Bounds on the addition energy of a 12-site piece of the triangular lattice in the Hubbard model

The sites, with one orbital each, lie on a triangular grid:

   1   2   3
 4   5   6   7
   8   9  10
    11  12

The 24 nearest-neighbour bonds are 1–2–3, 4–5–6–7, 8–9–10, 11–12, 1–4, 1–5, 2–5, 2–6, 3–6, 3–7, 4–8, 5–8, 5–9, 6–9, 6–10, 7–10, 8–11, 9–11, 9–12 and 10–12. The Hamiltonian is H = −Σ tᵢⱼhᵢⱼ + U Σ nᵢ↑nᵢ↓, where hᵢⱼ = Σσ (c†ᵢσ cⱼσ + h.c.) hops along a bond. The hopping tᵢⱼ is 1.5 on 1–2, 2–3, 4–8, 7–10, 8–11 and 10–12, and 1 on the other bonds, with U = 4.

E(N) is the lowest energy of this finite lattice model with N electrons and any spin. We bound Δ = E(15) + E(13) − 2E(14).

Bounds are rounded outwards (lower ones down, upper ones up). Differences and percentages come from the printed numbers.

The one-electron levels are −4.7464, −2.7877 (twice), −0.5593 (twice), −0.1133, 1, 1.6896 (twice), 1.8597 and 2.6573 (twice), so 14 free electrons close a shell below a gap of 0.6896.

energy | N = 13 | N = 14 | N = 15 | second difference
free electrons | −22.1074 | −21.1074 | −19.4178 | 0.6896
least interaction energy | 4 | 8 | 12 | 0
best determinant found (upper bounds) | −8.313 | −4.990 | −1.251 | 0.416
Lanczos vector (upper bounds) | −10.084 | −6.478 | −2.586 | 0.286

The Lanczos vectors have spins 1/2, 1 and 1/2. To prove Δ > 0, lower bounds on E(13) and E(15) must add up to more than 2×(−6.478) = −12.956. For each N we minimize ⟨H⟩ over moments for which ⟨A†B⟩ is a positive semidefinite matrix and ⟨A†(Σnᵢ − N)⟩ = 0, averaging over the six permutations of the sites that preserve H, and verify the dual solution in interval arithmetic. For N = 13 and 15 every multiplet has a member with total Sᶻ = ½, so that is fixed too. Rung 0 draws A and B from 1, cᵢσ, nᵢ, nᵢ↑nᵢ↓, cᵢ↑cᵢ↓ and the spins Sᵢ, and each later rung adds a family, all together with adjoints, spin-rotated images and i ↔ j.

rung | added | most moments | seconds | E(13) ≥ | E(14) ≥ | E(15) ≥ | Δ ≥ | Δ ≤
0 | – | 176 | 0.3 | −17.984 | −12.984 | −7.418 | −12.446 | 13.298
1 | nᵢ↓cᵢ↑ on the 12 sites | 250 | 0.4 | −11.918 | −8.604 | −4.482 | −3.444 | 4.538
2 | Sᶻᵢcⱼ↑ + S⁻ᵢcⱼ↓ on the 24 bonds | 950 | 3.6 | −10.838 | −7.412 | −3.443 | −1.325 | 2.154
3 | Sᶻᵢcₖ↑ + S⁻ᵢcₖ↓ on the 27 pairs i, k two bonds apart | 2533 | 31 | −10.585 | −7.137 | −3.165 | −0.794 | 1.604
4 | nᵢcⱼ↑ on the 24 bonds | 4261 | 159 | −10.557 | −7.106 | −3.129 | −0.730 | 1.542

No rung decides the sign of Δ, which the trial states put at 0.286. The last brackets on the three energies are 0.473, 0.628 and 0.543 wide, which makes that on Δ 2.272 wide, or 794% of the trial states' |Δ|.

Rung 3 gives these bounds when it is told less about the sector.

rung 3 with | E(13) ≥ | E(14) ≥ | E(15) ≥ | Δ ≥ | Δ ≤
no condition on Sᶻ | −10.642 | −7.137 | −3.186 | −0.872 | 1.604
only ⟨Σnᵢ⟩ = N | −10.642 | −7.137 | −3.186 | −0.872 | 1.604

These are some of the last rung's uncertified moments, with the symmetry-averaged trial states' in brackets.

moment | N = 13 | N = 14 | N = 15
⟨n₁⟩ | 1.120 (1.134) | 1.203 (1.206) | 1.293 (1.321)
⟨n₂⟩ | 1.061 (1.061) | 1.114 (1.095) | 1.189 (1.161)
⟨n₅⟩ | 1.033 (1.003) | 1.146 (1.159) | 1.226 (1.197)
Σ⟨nᵢ↑nᵢ↓⟩ | 2.274 (2.470) | 2.867 (3.004) | 3.586 (3.740)

Around other electron numbers, rung 3 gives:

N | E(N) ≥ | E(N) ≤ | Δ ≥ | trial Δ | Δ ≤
10 | −16.939 | −16.260 | – | – | –
11 | −15.453 | −14.824 | −0.869 | 0.254 | 1.512
12 | −13.578 | −13.134 | 0.230 | 1.360 | 2.248
13 | −10.585 | −10.084 | −0.547 | 0.556 | 1.558
14 | −7.137 | −6.478 | −0.794 | 0.286 | 1.604
15 | −3.165 | −2.586 | −0.762 | 0.495 | 1.653
16 | 1.203 | 1.801 | −0.791 | 0.145 | 1.341
17 | 5.976 | 6.333 | −0.308 | 0.535 | 1.249
18 | 11.155 | 11.400 | – | – | –